Exactly solvable pieces for the spin-1/2 Heisenberg model on the pendant-spin Cairo pentagonal lattice, J = (1/2, 3/4, 1, 1/2)

Spins 1/2 sit on the infinite Cairo pentagonal lattice with one extra site hanging from every site. Its 2D cell has twelve sites (A1, A2, B1 to B4, C1, C2, D1 to D4), and B3(1,0) is B3 shifted by (1,0) cells. Each cell's 16 bonds form four symmetry classes:
class 1, J₁ = 1/2: A1–B1, A1–B2, A1–B3(1,0), A1–B4, A2–B1(0,1), A2–B2(−1,1), A2–B3, A2–B4 (making a connected net)
class 2, J₂ = 3/4: B1–B3, B2–B4(0,−1) (making dimers)
class 3, J₃ = 1: A1–C1, A2–C2 (to the pendant sites, making dimers)
class 4, J₄ = 1/2: B1–D3, B2–D4, B3–D1, B4–D2 (to the pendant sites, making dimers)
H = Σ J Sᵢ·Sⱼ counts each bond once, with ħ = 1. Bound the ground-state energy per site, e.

Decimal bounds are rounded outwards (lower ones down, upper ones up). Gaps and percentages come from the printed numbers.

Let cₖ be the mean of ⟨S·S⟩ over class k. The classes have 2/3, 1/6, 1/6 and 1/3 bonds per site, so e = (1/3)c₁ + (1/8)c₂ + (1/6)c₃ + (1/6)c₄. An operator inequality on a small piece, averaged over its symmetry copies, constrains c₁, c₂, c₃ and c₄ in any state. Minimizing e under such constraints gives a lower bound. A piece's sites are numbered as listed, and a sum of spins shares its letter with its quantum number.

Single bonds allow −3/4 ≤ c₁, c₂, c₃, c₄ ≤ 1/4, so e ≥ −19/32, with the optimum c = (−3/4, −3/4, −3/4, −3/4).

Stars.
(a) On the two-arm star {A1, B1, C1}, K = S₂+S₃ and T = S₁+K give S₁·K = (1/2)T(T+1) − (1/2)K(K+1) − 3/8, with minimum −1 at (K, T) = (1, 1/2) (next 0 at (0, 1/2), then 1/2 at (1, 3/2)). Its bonds 1–2 (class 1) and 1–3 (class 3) give c₁ + c₃ ≥ −1, which the last optimum's −3/2 violates.
(b) The two-arm star {B1, B3, D3} has the levels of (a). Its bonds 1–2 (class 2) and 1–3 (class 4) give c₂ + c₄ ≥ −1, which the last optimum's −3/2 violates.
(c) The two-arm star {B1, A1, D3} has the levels of (a). Its bonds 1–2 (class 1) and 1–3 (class 4) give c₁ + c₄ ≥ −1, which the last optimum's −3/2 violates.
(d) On the three-arm star {A1, B1, B2, C1}, K = S₂+S₃+S₄ and T = S₁+K give S₁·K = (1/2)T(T+1) − (1/2)K(K+1) − 3/8, with minimum −5/4 at (K, T) = (3/2, 1) (next −3/4 at (1/2, 0), then 1/4 at (1/2, 1)). Its bonds 1–2, 1–3 (class 1) and 1–4 (class 3) give 2c₁ + c₃ ≥ −5/4, which the last optimum's −9/4 violates.
By (a), (b), (c) and (d), e = (1/24)(c₁ + c₃) + (1/8)(c₂ + c₄) + (1/24)(c₁ + c₄) + (1/8)(2c₁ + c₃) ≥ −1/24 − 1/8 − 1/24 − 5/32 = −35/96, now at c = (−1/4, −1/4, −3/4, −3/4).

Trial states give upper bounds.
Point the spins in a plane, with A1 at 0°, A2 at 90°, B1 at 135°, B2 at 225°, B3 at 315°, B4 at 225°, C1 at 180°, C2 at 270°, D1 at 135°, D2 at 45°, D3 at 315°, D4 at 45°, and turn them by 180° and 180° per cell along the two axes. Then c₁ = (1/4)cos 135°, c₂ = (1/4)cos 180°, c₃ = (1/4)cos 180° and c₄ = (1/4)cos 180°, so e ≤ −0.1735.
Put B2, B3, B4, C1, C2 and D3 down and A1, A2, B1, D1, D2 and D4 up, reversing with each step along the second axis. Then 6 of 8, 2 of 2, 2 of 2 and 4 of 4 bonds are antiparallel, so c = (−1/8, −1/4, −1/4, −1/4) and e ≤ −5/32 = −0.15625.
On each antiparallel bond of class 2, 3 or 4, with i up and j down, now apply exp(−2iθ SˣᵢSʸⱼ), and write s = sin θ, u = cos θ. These gates commute, and a partner of spin S shortens a site's mean spin by u^(2S). Summing 2S over a site's partners gives m = 1 (A1, A2, C1, C2, D1, D2, D3, D4) and 2 (B1, B2, B3, B4). With g = uᵐ⁻¹, a gated bond's ⟨S·S⟩ is multiplied by gᵢgⱼ + s(gᵢ + gⱼ), and any other's by u^(2S) for each partner that its ends don't share:
  c₁ = −(1/8)u³
  c₂ = −(1/4)u² − (1/2)su
  c₃ = −1/4 − (1/2)s
  c₄ = −(1/4)u − (1/4)s − (1/4)su
At s = 0.67, c ≈ (−0.0511, −0.3865, −0.585, −0.4774) and e ≤ −0.2424.
Or isolate the bonds {A1, C1} and {A2, C2} and the bonds {B1, D3}, {B2, D4}, {B3, D1} and {B4, D2}, repeated in every cell. Rotation-averaged ground states make all other bonds vanish. So e ≤ (−2 × 3/4 − 4 × 3/8)/12 = −1/4 = −0.25.

Each row keeps the pieces above it, except in the last column. Gaps run from the exact fractions above to the −1/4 of the product of pieces, relative to its magnitude.
pieces added | inequalities kept for these pieces (the strongest for each left side) | e ≥ | gap | e ≥ from these and single bonds
single bonds | 8 | −0.5938 | 138% | −0.5938
stars | 12 | −0.3646 | 46% | −0.3646
Of the inequalities kept in all rows together, eight aren't printed above, as no bound in the table needs them.

So −0.3646 ≤ e ≤ −0.2500. The product of pieces, with c = (0, 0, −3/4, −3/4), leaves slack 1/4 in (a), 1/4 in (b), 1/4 in (c) and 1/2 in (d). Multiplied by 1/24, 1/8, 1/24 and 1/8, that is 9%, 27%, 9% and 55% of the gap of 11/96. With e ≤ −1/4, the inequalities above force c₁ ≤ 0.094.

Varying J₄ alone needs no new inequality. The bound is then a broken line:
J₄ | optimal c | e ≥
0 to 3/8 | (−1/4, −3/4, −3/4, −1/4) | −29/96 − (1/12)J₄
3/8 to 2 | (−1/4, −1/4, −3/4, −3/4) | −23/96 − (1/4)J₄